Two-electron density-matrix bounds for cyclopentadienone (C₅H₄O) with C3–H2 and C4–H3 at 1.6 Å, (10e, 10o)

The model geometry is planar C2v, with these bond lengths in Å: C1–O 1.20; C1–C2, C1–C5 1.50; C2–C3, C4–C5 1.33; C3–C4 1.48; C2–H1, C5–H4 1.07; C3–H2, C4–H3 1.08. Angles: C5–C1–C2 105°, H1–C2–C1 123°, H2–C3–C2 128°. From there C3–H2 and C4–H3 are set to 1.6 Å, the pieces moving rigidly. H is the Coulomb Hamiltonian of 10 electrons in the 10 natural orbitals of a ¹A₁ CASSCF/6-31G solution, with 16 inner orbitals (10 a₁, 6 b₂) kept full. This finite model is defined by its integrals in double precision, and its lower bounds say nothing about the continuum.

Orbitals (C2v labels; main atomic weights):
1 (b₁): π(C–O, C–C); C2/C3/C4/C5 2p 59%, C1 2p 25%
2 (a₁): σ(C3–H2, C4–H3); H2/H3 1s 45%, C3/C4 2p 43%
3 (b₂): σ(C3–H2, C4–H3); H2/H3 1s 50%, C3/C4 2p 35%
4 (b₁): π(C1–O, C3–C4); O 2p 46%, C1/C3/C4 2p 46%
5 (a₂): π(C2–C3, C4–C5); C2/C5 2p 64%, C3/C4 2p 36%
6 (b₁): mixed π; C3/C4 2p 35%, C2/C5 2p 33%, O 2p 19%
7 (a₁): σ*(C3–H2, C4–H3); H2/H3 1s 55%, C3/C4 2p 32%
8 (b₂): σ*(C3–H2, C4–H3); H2/H3 1s 50%, C3/C4 2p 31%
9 (a₂): π*(C–C); C3/C4 2p 64%, C2/C5 2p 36%
10 (b₁): π*(C–O, C–C); C1 2p 45%, C2/C5 2p 28%

The determinant Φ with occupations |2222200000⟩ lies at −266.1832 hartree. E is H's lowest singlet eigenvalue, in millihartree (mEh) from there, and −E will be called the correlation energy. How closely does each positivity condition bound E, and what does it forbid?

Energy bounds are rounded outwards (lower ones down, upper ones up). The gaps and percentages that follow come from the printed numbers, and are rounded down where marked ≥.

⟨H⟩ is linear in the one- and two-electron density matrices (the moments), so its minimum under conditions that every state obeys is a lower bound, here certified in interval arithmetic. The minimizing moments are called the optimum. With annihilators a, occupations n = a†a and their total N, ⟨B†B⟩ ≥ 0 for any linear combination B of monomials aa (D), a†a† (Q) or a†a (G). For aaa (T1) or a†aa (T2), the three-electron terms cancel in ⟨B†B + BB†⟩ ≥ 0. The moments are spin-invariant, and obey the sum rules ⟨X(N − 10)⟩ = ⟨XS_z⟩ = 0 for X = 1 or a†a. So the 10 electrons form 15 singlet and 30 triplet pairs, as do the 10 holes. The 722 distinct moments fill blocks of these sizes.
operators | A₁ | A₂ | B₁ | B₂
D, Q, spin 0 | 19 | 12 | 12 | 12
D, Q, spin 1 | 9 | 12 | 12 | 12
G, spin 0 | 28 | 24 | 24 | 24
G, spin 1 | 28 | 24 | 24 | 24
T1, spin 1/2 | 82 | 82 | 84 | 82
T1, spin 3/2 | 32 | 32 | 24 | 32
T2, spin 1/2 | 248 | 248 | 256 | 248
T2, spin 3/2 | 114 | 114 | 108 | 114

H couples Φ by V = 171 mEh to a function with occupations |2112201100⟩ that lies Δ = 1289 above it, so those two alone reach about Δ/2 − √(V² + Δ²/4) = −22. Full CI (4,956 ¹A₁ functions) gives a state Ψ with the leading weights |2222200000⟩ 0.786, |2112201100⟩ 0.032, |2222020000⟩ 0.016, |2220220000⟩ 0.016, |1222110010⟩ 0.016, |2221110010⟩ 0.014 and occupations 1.936, 1.919, 1.910, 1.889, 1.878, 0.156, 0.088, 0.082, 0.077, 0.066. Ψ proves E ≤ −182.679 and is numerically exact, so a lower bound's gap to that is its own slack. Among cheaper upper bounds, CISD (99 functions) gives −157, CISDT (527 functions) gives −158 and CISDTQ (1,699 functions) gives −180.82.

In the ladder, Pauli caps each spin orbital at one electron. An eigenvalue is the least value of a condition's mean square over B with coefficients of norm 1, and the last column has those below −10⁻⁵ of the next two conditions, at each optimum.
conditions | E ≥ | gap | gap over −E | seconds | eigenvalues
D | −4529 | 4346.321 | 2379% | 0.2 | Q −4.0, G −20
D+Pauli | −3685 | 3502.321 | 1917% | 0.2 | Q −1.0, G −6.8
DQ | −1936 | 1753.321 | 960% | 0.2 | G −4.0, T1 −0.50
DG | −203.2 | 20.521 | 11% | 0.4 | Q −0.052, T1 −0.051
DQG | −198.68 | 16.001 | 8.8% | 0.4 | T1 −0.015, T2 −0.022
DQG+T1 | −188.32 | 5.641 | 3.1% | 1.3 | T2 −0.013
DQG+T2 | −183.313 | 0.634 | 0.35% | 10 | T1 −0.00002
DQG+T1+T2 | −183.312 | 0.633 | 0.35% | 11 | –

D alone lets orbital 2 [σ(C3–H2, C4–H3)] hold 4.38 electrons, and Pauli closes 19% of the D gap.

The D+Pauli optimum violates Q, for example on orbital 3 [σ(C3–H2, C4–H3)]. For B = a†₃↑a†₃↓, B†B = (1−n₃↑)(1−n₃↓) = 1 − n₃↑ − n₃↓ + n₃↑n₃↓ has the mean 0.023 in Ψ, but −0.939 in that optimum. In all, Q closes 50% of the D+Pauli gap. Imposing this inequality alone gives E ≥ −3600, or 4.9% of the gain from Q.

The DQ optimum violates G, for example on orbitals 8 [σ*(C3–H2, C4–H3)] and 9 [π*(C–C)]. For B = a†₈↑a₉↑, B†B = (1−n₈↑)n₉↑ = n₉↑ − n₈↑n₉↑ has the mean 0.037 in Ψ, but −0.740 in that optimum. In all, G closes 99.1% of the DQ gap. Imposing this inequality alone gains next to nothing. All of G on these 2 orbitals gains next to nothing.

The DG optimum violates Q, for example on orbitals 3 [σ(C3–H2, C4–H3)] and 7, 8 [σ*(C3–H2, C4–H3)]. Take B₁ = a†₈↑a†₈↓, B₂ = a†₇↑a†₇↓ and B₃ = a†₃↑a†₃↓.
rounded mean of | Ψ | DG
B₁†B₁ = (1−n₈↑)(1−n₈↓) = 1 − n₈↑ − n₈↓ + n₈↑n₈↓ | 0.937 | 0.937
B₂†B₂ = (1−n₇↑)(1−n₇↓) = 1 − n₇↑ − n₇↓ + n₇↑n₇↓ | 0.934 | 0.931
B₃†B₃ = (1−n₃↑)(1−n₃↓) = 1 − n₃↑ − n₃↓ + n₃↑n₃↓ | 0.023 | 0.017
B₁†B₂ = a₈↓a₈↑a†₇↑a†₇↓ = a†₇↑a†₇↓a₈↓a₈↑ | 0.019 | 0.020
B₁†B₃ = a₈↓a₈↑a†₃↑a†₃↓ = a†₃↑a†₃↓a₈↓a₈↑ | −0.102 | −0.111
B₂†B₃ = a₇↓a₇↑a†₃↑a†₃↓ = a†₃↑a†₃↓a₇↓a₇↑ | −0.101 | −0.108
For B = B₁ + B₂ + 7B₃, the last column gives ⟨B†B⟩ = 0.937 + 0.931 + 49×0.017 + 2×0.020 − 14×0.111 − 14×0.108 = −0.325, against 0.194 in Ψ. In all, Q closes 22% of the DG gap. Imposing this 3×3 block alone gains next to nothing. All of Q on these 3 orbitals gains next to nothing.

The DQG optimum violates T1, for example on orbitals 1 [π(C–O, C–C)], 4 [π(C1–O, C3–C4)], 5 [π(C2–C3, C4–C5)] and 10 [π*(C–O, C–C)]. Take B₁ = a₁₀↓a₅↑a₄↑ and B₂ = a₁₀↓a₅↑a₁↑ (braces are anticommutators).
rounded mean of | Ψ | DQG
{B₁†, B₁} = n₄↑n₅↑n₁₀↓ + (1−n₄↑)(1−n₅↑)(1−n₁₀↓) = 1 − n₄↑ − n₅↑ − n₁₀↓ + n₄↑n₅↑ + n₄↑n₁₀↓ + n₅↑n₁₀↓ | 0.011 | 0.012
{B₂†, B₂} = n₁↑n₅↑n₁₀↓ + (1−n₁↑)(1−n₅↑)(1−n₁₀↓) | 0.014 | −0.002
{B₁†, B₂} = [n₅↑n₁₀↓ − (1−n₅↑)(1−n₁₀↓)]a†₄↑a₁↑ = −(1 − n₅↑ − n₁₀↓)a†₄↑a₁↑ | 0.010 | 0.011
The last column's −0.002 for B₂ is already impossible, and the cross term makes it worse. For B = B₁ − B₂, ⟨B†B + BB†⟩ = 0.012 − 0.002 − 2×0.011 = −0.012, against 0.005 in Ψ. In all, T1 closes 65% of the DQG gap. Imposing this 2×2 block alone gives E ≥ −198.48, or 1.9% of the gain from T1. All of T1 on these 4 orbitals gives E ≥ −198.36, or 3.1% of that gain.

The DQG optimum violates T2, for example on orbitals 6 [mixed π] and 10 [π*(C–O, C–C)]. For B = a†₁₀↓a₁₀↑a₆↑, {B†, B} = n₆↑n₁₀↑(1−n₁₀↓) + (1−n₆↑)(1−n₁₀↑)n₁₀↓ = n₁₀↓ + n₆↑n₁₀↑ − n₆↑n₁₀↓ − n₁₀↑n₁₀↓ has the mean 0.004 in Ψ, but −0.005 in that optimum. In all, T2 closes 96% of the DQG gap. Imposing this inequality alone gives E ≥ −198.56, or 0.8% of the gain from T2. All of T2 on these 2 orbitals gives E ≥ −198.43, or 1.6% of that gain.

The DQG+T1 optimum violates T2, for example on orbitals 6 [mixed π], 7, 8 [σ*(C3–H2, C4–H3)], 9 [π*(C–C)] and 10 [π*(C–O, C–C)]. Take B₁ = a†₆↓a₁₀↑a₆↑, B₂ = a†₇↓a₇↑a₆↑, B₃ = a†₈↓a₈↑a₆↑ and B₄ = a†₉↓a₉↑a₆↑.
rounded mean of | Ψ | DQG+T1
{B₁†, B₁} = n₆↑(1−n₆↓)n₁₀↑ + (1−n₆↑)n₆↓(1−n₁₀↑) = n₆↓ − n₆↑n₆↓ + n₆↑n₁₀↑ − n₆↓n₁₀↑ | 0.02033 | 0.02089
{B₂†, B₂} = n₆↑n₇↑(1−n₇↓) + (1−n₆↑)(1−n₇↑)n₇↓ | 0.02045 | 0.02080
{B₃†, B₃} = n₆↑n₈↑(1−n₈↓) + (1−n₆↑)(1−n₈↑)n₈↓ | 0.02062 | 0.01947
{B₄†, B₄} = n₆↑n₉↑(1−n₉↓) + (1−n₆↑)(1−n₉↑)n₉↓ | 0.00774 | 0.00827
{B₁†, B₂} = −[n₆↑ + (1−n₆↑)]a†₇↓a†₁₀↑a₇↑a₆↓ = −a†₇↓a†₁₀↑a₇↑a₆↓ | 0.00038 | 0.00004
{B₁†, B₃} = −[n₆↑ + (1−n₆↑)]a†₈↓a†₁₀↑a₈↑a₆↓ = −a†₈↓a†₁₀↑a₈↑a₆↓ | 0.00041 | 0.00057
{B₁†, B₄} = −[n₆↑ + (1−n₆↑)]a†₉↓a†₁₀↑a₉↑a₆↓ = −a†₉↓a†₁₀↑a₉↑a₆↓ | 0.00654 | 0.00579
{B₂†, B₃} = [n₆↑ + (1−n₆↑)]a†₇↑a†₈↓a₈↑a₇↓ = a†₇↑a†₈↓a₈↑a₇↓ | −0.01846 | −0.01876
{B₂†, B₄} = [n₆↑ + (1−n₆↑)]a†₇↑a†₉↓a₉↑a₇↓ = a†₇↑a†₉↓a₉↑a₇↓ | −0.00153 | −0.00278
{B₃†, B₄} = [n₆↑ + (1−n₆↑)]a†₈↑a†₉↓a₉↑a₈↓ = a†₈↑a†₉↓a₉↑a₈↓ | −0.00166 | −0.00171
For B = B₁ − 4B₂ − 4B₃ − 3B₄, the last column gives ⟨B†B + BB†⟩ = 0.02089 + 16×0.02080 + 16×0.01947 + 9×0.00827 − 8×0.00004 − 8×0.00057 − 6×0.00579 − 32×0.01876 − 24×0.00278 − 24×0.00171 = −0.00806, against 0.03427 in Ψ. In all, T2 closes 89% of the DQG+T1 gap. Imposing this 4×4 block alone gains next to nothing. All of T2 on these 5 orbitals gains next to nothing.

The optima's moments, here and above, are uncertified. In this selection, n with no arrow counts both spins, and S is an orbital's spin.
rounded mean of | Ψ | DQG+T1+T2 | DQG+T1 | DQG | DQ
n₁ | 1.936 | 1.936 | 1.936 | 1.932 | 1.000
n₂ | 1.919 | 1.918 | 1.916 | 1.914 | 1.000
n₃ | 1.910 | 1.910 | 1.904 | 1.902 | 1.000
n₄ | 1.889 | 1.887 | 1.884 | 1.878 | 1.000
n₅ | 1.878 | 1.876 | 1.866 | 1.847 | 1.000
n₆ | 0.156 | 0.159 | 0.170 | 0.189 | 1.000
n₇ | 0.088 | 0.089 | 0.095 | 0.096 | 1.000
n₈ | 0.082 | 0.083 | 0.086 | 0.088 | 1.000
n₉ | 0.077 | 0.077 | 0.078 | 0.084 | 1.000
n₁₀ | 0.066 | 0.066 | 0.066 | 0.071 | 1.000
a†₆↑a†₆↓a₅↓a₅↑ | −0.128 | −0.128 | −0.120 | −0.107 | −0.010
a†₆↑a†₆↓a₄↓a₄↑ | −0.128 | −0.129 | −0.135 | −0.155 | −0.262
a†₈↑a†₈↓a₃↓a₃↑ | −0.102 | −0.102 | −0.105 | −0.109 | 0.000
S₂·S₃ | −0.028 | −0.028 | −0.028 | −0.025 | 0.000
S₇·S₈ | −0.028 | −0.028 | −0.028 | −0.025 | 0.000

So −183.312 ≤ E ≤ −182.679. CISD provably holds at least 157/198.68 ≥ 79.0% of the correlation energy by DQG, and 157/183.312 ≥ 85.6% by DQG+T1+T2.